Bosons with pair hopping on the comb at filling 1

Each site of the infinite comb (a backbone of A sites, each with one B site hanging from it) holds any number of bosons, n = b†b. An A site (1/2 of all) has 2 backbone bonds and 1 tooth bond, and a B site has 1 tooth bond.
H = −Σ_backbone K_ij − ½ Σ_tooth K_ij + Σ u_i, with K_ij = b_i†b_j + 0.1b_i†²b_j² + h.c. and u = ¾n(n − 1).
Bound e, the lowest energy per site at mean density ⟨n⟩ = 1.

Bounds and percentage ranges are rounded outwards (lower ends down, upper ends up). Gaps and other percentages come from the printed numbers.

Anderson's bound writes H as a sum of overlapping cluster Hamiltonians h, each at least its lowest level. A chemical potential handles the density: replacing u by v = u + 0.8n shifts e by 0.8. Each h conserves N = Σ n, so small N can be diagonalized (levels at or near the minimum are rounded down, to certified floors). For the tail of large N, h is bounded by a sum of one-site floors, since K_ij ≤ κ_i + κ_j with κ = 0.9n + 0.1n².
A backbone bond has h = −K₁₂ + 0.4(v₁ + v₂). On |1, 1⟩, |2, 0⟩ (symmetrized) it is [0.64, −2; −2, 1.04]. For N = 0…6 the lowest levels are 0, −0.68, −1.17, −1.463, −1.5575, −1.453, −1.149. For whole n the floor is 0.2n² − 0.88n ≥ 0.6n − 2.72 on each end, so h ≥ 0.6N − 5.44, which is at least −1.24 from N = 7 on.
A tooth bond, from A to B, has h = −½K₁₂ + 0.2v₁ + v₂. On |0, 2⟩, |1, 1⟩, |2, 0⟩ it is [3.1, −½√2, −0.1; −½√2, 0.96, −½√2; −0.1, −½√2, 0.62]. For N = 0…4 the lowest levels are 0, −0.1137, −0.027, 0.27, 0.784. For whole n the floor is 0.1n² − 0.44n ≥ 0.3n − 1.36 on A and 0.7n² − 0.4n ≥ 0.3n on B, so h ≥ 0.3N − 1.36, which is at least 0.14 from N = 5 on.
So e ≥ −0.8 + 1/2 × (−1.5575) + 1/2 × (−0.1137) ≥ −1.636.

For the star of bonds around an A site, let h be 0.63u + 0.27n at the centre, plus the mean of 0.37u + 0.42n − K over its 2 backbone neighbours, plus u + 0.69n − 0.5K for its tooth neighbour. For N = 0…9 the lowest levels are 0, −0.57, −0.968, −1.252, −1.436, −1.5268, −1.527, −1.438, −1.261, −0.997, and none is below −0.645 from there to N = 12. For whole n the floor is 0.3225n² − 1.5525n ≥ 0.4n − 2.955 on the centre, 0.08875n² − 0.37875n ≥ 0.4n − 1.695 on each of 2 tips and 0.7n² − 0.51n ≥ 0.4n − 0.21 on one tip, so h ≥ 0.4N − 6.555, which is at least −1.355 from N = 13 on. The stars add up to H with u replaced by u + 0.69n, so e ≥ −0.69 + 1/2 × (−1.527) ≥ −1.454.

Trial states bound e from above. The best Gutzwiller product of one-site states that was found has probabilities P(0), P(1), … ≈ 0.138, 0.365, 0.318, 0.136, 0.036, 0.006, 0.001, <0.001, … with |⟨b⟩| = 1.25 on A, and 0.628, 0.334, 0.036, 0.002, <0.001, … with |⟨b⟩| = 0.63 on B. From its unrounded amplitudes, on-site energy 0.794 and hopping −2.151 give e ≤ −1.357. Products of clusters of 2 and 1 sites, holding 1/2 of the backbone bonds, give −1.366. Matrix-product states of bond dimension 2, 4, 8 and 12 give −1.391, −1.396, −1.397 and −1.397.

In the table, a cluster's bonds first have equal weights within a class, each with its share of its ends. Then each u, n and bond gets its own weight. The chemical potential is optimized for every entry. Sectors up to the listed N (lower for a row's smaller clusters) are certified one by one, on symmetric states, which hold the lowest level by Perron–Frobenius. A double star is a bond and every bond that touches it. An asterisk means that the tail's floor is reached, so a higher N could do better. Gaps from the reweighted bounds to −1.397 are relative to T = 2.15, the size of the hopping energy in the matrix-product state.
clusters | sites | N ≤ | states in the largest sector | e ≥ (equal) | e ≥ (reweighted) | gap | seconds
bonds | 2, 2 | 24 | 25 | −1.636 | −1.534* | 6.4% | 0.2
stars | 4 | 14 | 372 | −1.458 | −1.454 | 2.7% | 0.3
sections 2 sites long | 4 | 14 | 344 | −1.491 | −1.491 | 4.4% | 0.1
sections 3 sites long | 6 | 21 | 33176 | −1.447 | −1.445 | 2.2% | 7
double stars | 6, 4 | 21 | 32890 | −1.446 | −1.431 | 1.6% | 7

Once averaged over the lattice's symmetries, a state has the same ⟨n⟩, ⟨u⟩ and ⟨K⟩ throughout each class, and reweighting exploits that. The optimum of the equally weighted double stars has these uncertified averages (leaving out a cluster whose bonds' best weights are nearly 0, where any missing share lies):
part | averages | its best share of the class's u or K
α: 2 A sites of degree 3 | ⟨n⟩ = 1.49, ⟨u⟩ = 1.19 | 0.82
β: 2 A sites of degree 1 | ⟨n⟩ = 1.65, ⟨u⟩ = 1.45 | 0.17
γ: 2 B sites of degree 1 | ⟨n⟩ = 0.36, ⟨u⟩ = 0.04 | 1.00
1 backbone bond α–α | ⟨K⟩ = 3.18 | 0.50
2 backbone bonds α–β | ⟨K⟩ = 3.43 | 0.49
2 tooth bonds α–γ | ⟨K⟩ = 1.49 | 1.00
After reweighting, ⟨u⟩ = 1.41 on A sites, ⟨u⟩ = 0.05 on B sites, ⟨K⟩ = 3.50 on backbone bonds and ⟨K⟩ = 1.63 on tooth bonds. Leaving the weights of n, of u or of the bonds unoptimized gives −1.436, −1.440 or −1.441. With all weights free, also making equivalent sites agree on every P(n) up to n = 4 gives −1.430. Thus −1.430 ≤ e ≤ −1.397, and the Gutzwiller bound is too high by 1.8% to 3.4% of T.

With the hopping scaled by s, using reweighted stars:
s | e ≥ | Gutzwiller e ≤ | its largest |⟨b⟩|
1/4 | −0.132 | −0.075 | 0.86
1/2 | −0.471 | −0.396 | 1.06
3/4 | −0.935 | −0.842 | 1.18
5/4 | −2.008 | −1.910 | 1.29
As e is concave in s, the true hopping energy at s = 1 is at least (−2.008 + 1.397)/0.25 = −2.444 and at most (−1.397 + 0.471)/0.5 = −1.852.